Sum-rule bounds on the frontier π polarizability of norharmane

Norharmane, C₁₁H₈N₂, has the SMILES c1ccc2c(c1)[nH]c1cnccc12, whose order numbers its heavy atoms. It is held planar, with these (y, z) in Å: C1 (0.30, −3.22), C2 (−1.06, −2.85), C3 (−1.44, −1.51), C4 (−0.44, −0.53), C5 (0.93, −0.92), C6 (1.31, −2.26), N7 (1.71, 0.22), C8 (0.90, 1.34), C9 (1.21, 2.71), N10 (0.25, 3.64), C11 (−1.03, 3.24), C12 (−1.45, 1.91), C13 (−0.46, 0.92). Hydrogens lie on the outer bisectors, with C–H = 1.09 Å and N–H = 1.01 Å. Ĥ is the Coulomb Hamiltonian of 8 of its 14 valence π electrons (80 electrons in all are frozen) in 8 orbitals: π₄² π₅² π₆² π₇² of Hartree–Fock (RHF) in 6-31G, and the lowest 4 of the 6 virtual π combinations closest to the STO-3G space. Its rounded integrals define a finite-basis problem, not the continuum one. Energies are in Eh, with totals counted from E(RHF) = −529.913 Eh. The Fock levels are π₄ −0.408 (25% on C13), π₅ −0.353 (15% each on C12 and C3), π₆ −0.308 (20% on C1), π₇ −0.292 (21% on N7), π₈ 0.158 (16% on N10), π₉ 0.211 (17% each on C11 and C8), π₁₀ 0.254 and π₁₁ 0.267 (22% on C1). Percentages are uncertified weights of orbitals on atoms and, below, of vectors in excitations i → a of the RHF determinant (only the largest are listed).

ψ is the lowest of 1764 ¹A′ states (in Cs). An excited state n, at ω above it, has strength s = |⟨n|Z|ψ⟩|², where Z sums the electrons' coordinates. Bound α_zz = 2Σs/ω, and likewise α_yy, in atomic units, from the sums m_k = Σsωᵏ, which are expectation values in ψ, and a sharp floor under ω. Bounds are rounded outwards. Widths are taken from the printed bounds; other table entries, intermediate steps and diagnostics use unrounded values.

Z takes ψ into 1763 excited ¹A′ states, as 46% π₆ → π₈, 32% π₇ → π₉ and 9.7% π₅ → π₁₀. The lowest (68% π₇ → π₈) has ω ≥ Δ = 0.282. Both ψ and Δ come from an untimed diagonalization, and are then verified. The sums are m₀ = 13.4776, m₁ = 5.07634, m₂ = 1.96597 and m₃ = 0.798276. Putting every ω at Δ gives Unsöld's α_zz ≤ 2m₀/Δ = 26.955/0.282 ≈ 95.6. The mean is a₁ = m₁/m₀ = 0.37665, so by convexity α_zz ≥ 26.955/0.37665 ≈ 71.5. With the variance b₁² = m₂/m₀ − a₁² ≈ 0.00400, the worst case is a 2×2 matrix with elements a₁, b₁ and a* that has one level at Δ. That needs a* = 0.282 + 0.00400/(0.37665 − 0.282) ≈ 0.3243, so α_zz ≤ 26.955/(0.37665 − 0.00400/0.3243) ≈ 74.0. From m₃ the true element is a₂ ≈ 0.6943, and 26.955/(0.37665 − 0.00400/0.6943) ≈ 72.67 is a lower bound again. In general the sums through m_2k fix k Lanczos steps, and α_zz = 2m₀/(a₁ − b₁²/(a₂ − b₂²/…)). As the derivatives of 1/ω alternate in sign, this is too low when cut off after a_k (Gauss), and too high when closed by the a* that puts a pole at Δ (Radau):
k | a_k | b_k | a* | α_zz ≥ | ≤ | width/middle
1 | 0.3766 | 0.06328 | 0.3243 | 71.5 | 74.0 | 3.4%
2 | 0.6943 | 0.2664 | 0.4738 | 72.67 | 73.00 | 0.45%
3 | 0.9210 | 0.3625 | 0.5759 | 72.820 | 72.875 | 0.076%
4 | 1.100 | 0.5064 | 0.7712 | 72.844 | 72.858 | 0.019%

The 4 steps take 12 ms. At k = 2, Gauss puts the rounded strengths 13.00 at 0.365 and 0.48 at 0.706, and Radau 1.78 at 0.282, 11.55 at 0.385 and 0.15 at 0.878. The uncertified spectrum's main lines are 1.45 at 0.315 (65% π₆ → π₈), 8.87 at 0.362 (56% π₇ → π₉) and 0.970 at 0.399 (45% π₇ → π₁₁). Radau's pole at Δ gives 17% of its bound, but the real level only 0.027% of α_zz. The upper side has 45% of the unrounded slack. The oscillator strengths sum to 2m₁ = 10.2, against 8 active electrons, and Kirkwood's continuum formula 4m₀²/8 = 90.82 is no lower bound here: it exceeds the upper one.

Y takes ψ into 1763 excited ¹A′ states, as 26% π₇ → π₈, 21% π₆ → π₉ and 18% π₅ → π₁₁. The lowest (68% π₇ → π₈) has ω ≥ Δ = 0.282. Here m₀ = 9.175, so α_yy ≤ 18.35/0.282 ≈ 65.1, and then:
k | a_k | b_k | a* | α_yy ≥ | ≤ | width/middle
1 | 0.4403 | 0.07728 | 0.3197 | 41.6 | 43.6 | 4.7%
2 | 0.5310 | 0.2472 | 0.5713 | 42.77 | 43.06 | 0.68%
3 | 0.9038 | 0.3403 | 0.6303 | 42.936 | 42.987 | 0.12%

By each table's last row, the difference α_zz − α_yy lies in [29.857, 29.922], and its sign is settled at k = 1. At a frequency ν < 0.282, 2/ω becomes 1/(ω − ν) + 1/(ω + ν). At k = 4, the ν² coefficient of α_zz lies in [549.9, 552.1], and α_zz(ν) in:
ν | k = 1 | k = 2 | k = 4
0.085 | [75.4, 78.9] | [76.80, 77.34] | [77.053, 77.088]
0.17 | [89.8, 99.7] | [92.5, 94.8] | [93.35, 93.62]
0.25 | [127, 207] | [136, 164] | [140.3, 146.9]